Exactly solvable pieces for the SU(3) Heisenberg model on a bond-depleted square lattice, J = (1, 1/4, 3/4)

SU(3) spins, each with three colours, sit on an infinite square lattice with 1/9 of its bonds removed. Its 2D cell has nine sites (A1 to A4, B, C1 to C4), and A3(1,0) is A3 shifted by (1,0) cells. Each cell's 16 bonds form three symmetry classes:
class 1, J₁ = 1: A1–A2, A1–A3(1,0), A2–A4(1,0), A3–A4 (making squares)
class 2, J₂ = 1/4: A1–C1, A1–C2, A2–C2(0,1), A2–C3, A3–C1, A3–C4, A4–C3, A4–C4(0,1) (making octagons)
class 3, J₃ = 3/4: B–C1, B–C2, B–C3(0,−1), B–C4 (making four-arm stars)
H = Σ J Pᵢⱼ counts each bond once, and Pᵢⱼ swaps two sites' colours. Bound the ground-state energy per site, e.

Decimal bounds are rounded outwards (lower ones down, upper ones up). Gaps and percentages come from the printed numbers.

Let pₖ be the mean of ⟨P⟩ over class k. The classes have 4/9, 8/9 and 4/9 bonds per site, so e = (4/9)p₁ + (2/9)p₂ + (1/3)p₃. An operator inequality on a small piece, averaged over its symmetry copies, constrains p₁, p₂ and p₃ in any state. Minimizing e under such constraints gives a lower bound. A piece's sites are numbered as listed. The sum C of all swaps within a set equals Σ (column − row) over the boxes of its Young diagram, which has at most three rows, and subsets' diagrams combine by the Littlewood–Richardson rule. Diagrams are given by row lengths, in the order of the C terms.

Single bonds allow −1 ≤ p₁, p₂, p₃ ≤ 1, so e ≥ −1, with the optimum p = (−1, −1, −1).

Stars.
(a) On the three-arm star {A1, A2, C1, A3(1,0)}, P₁₂+P₁₃+P₁₄ = C(1…4) − C(2…4) has minimum −2, at [2,1,1] [2,1] (C = −2, 0), and next −1, at [3,1] [3] (C = 2, 3). Its bonds 1–2, 1–4 (class 1) and 1–3 (class 2) give 2p₁ + p₂ ≥ −2, which the last optimum's −3 violates.
(b) On the four-arm star {B, C1, C2, C4, C3(0,−1)}, P₁₂+P₁₃+P₁₄+P₁₅ = C(1…5) − C(2…5) has minimum −2, at [2,2,1] [2,2] (C = −2, 0) and [3,1,1] [3,1] (C = 0, 2), and next −1, at [4,1] [4] (C = 5, 6). Its four bonds of class 3 give 4p₃ ≥ −2, which the last optimum's −4 violates.
By (a) and (b), e = (2/9)(2p₁ + p₂) + (1/12)(4p₃) ≥ −4/9 − 1/6 = −11/18, now at p = (−1, 0, −1/2).

Complete multipartite pieces.
(c) On the square {A1, A4(1,0), A2, A3(1,0)} (opposite corners first), P₁₃+P₁₄+P₂₃+P₂₄ = C(1…4) − C(3,4) − C(1,2) has minimum −2, at [2,1,1] [2] [1,1] (C = −2, 1, −1) and [2,2] [2] [2] (C = 0, 1, 1), up to swapping like groups of sites, and next 0, for example at [2,1,1] [1,1] [1,1] (C = −2, −1, −1). Its four bonds of class 1 give 4p₁ ≥ −2, which the last optimum's −4 violates.
The new optimum also rests on a piece of an earlier kind.
(d) The four-arm star {A1, A2, C1, C2, A3(1,0)} has the levels of (b). Its bonds 1–2, 1–5 (class 1) and 1–3, 1–4 (class 2) give 2p₁ + 2p₂ ≥ −2, which the last optimum's −2 just meets.
By (d), (b) and (c), e = (1/9)(2p₁ + 2p₂) + (1/12)(4p₃) + (1/18)(4p₁) ≥ −2/9 − 1/6 − 1/9 = −1/2, now at p = (−1/2, −1/2, −1/2).

Trial states give upper bounds.
A group of n sites, antisymmetrized in n colours, has P = −1 inside. Between groups of n and m sites with s colours in common, ⟨P⟩ = s/(nm).
Colour {A1, A2, C1} with 1,2,3, {A3, A4, C4} with 1,2,3 and {B, C2, C3(0,−1)} with 1,2,3, and repeat in every cell. Then p₁ = (2 × (−1) + 2 × 1/3)/4 = −1/3, p₂ = (2 × (−1) + 6 × 1/3)/8 = 0 and p₃ = (2 × (−1) + 2 × 1/3)/4 = −1/3, so e ≤ −7/27 < −0.2592.
Random colours have e = 1/3, and the trial state gains 16/27 on that.

Each row keeps the pieces above it, except in the last column. Gaps run from the exact fractions above to the −7/27 of the trial state, relative to that gain.
pieces added | inequalities kept for these pieces (the strongest for each left side) | e ≥ | gap | e ≥ from these and single bonds
single bonds | 6 | −1.0000 | 125% | −1.0000
stars | 8 | −0.6112 | 59% | −0.6112
complete multipartite pieces | 2 | −0.5000 | 41% | −0.5556
The last column also rests on:
  2p₂ + 2p₃ ≥ −2, from equal weights on the square {A1, B, C1, C2} (opposite corners first)
  for complete multipartite pieces, e = (1/9)p₃ + (1/9)(2p₂ + 2p₃) + (1/9)(4p₁) ≥ −1/9 − 2/9 − 2/9 = −5/9
Of the inequalities kept in all rows together, five aren't printed above, as no bound in the table needs them.

So −0.5000 ≤ e ≤ −0.2592. The trial state leaves slack 4/3 in (d), 2/3 in (b) and 2/3 in (c). Multiplied by 1/9, 1/12 and 1/18, that is 62%, 23% and 15% of the gap of 13/54. With e ≤ −7/27, single bonds and the lettered inequalities force −0.500 ≤ p₁ ≤ 0.292; p₂ ≤ 0.584; −0.500 ≤ p₃ ≤ 0.223.

Varying J₂ alone also uses:
  2p₂ + 2p₃ ≥ −2, as above
The bound is then a broken line:
J₂ | optimal p | e ≥
0 to 7/8 | (−1/2, −1/2, −1/2) | −7/18 − (4/9)J₂
7/8 to 2 | (0, −1, 0) | −(8/9)J₂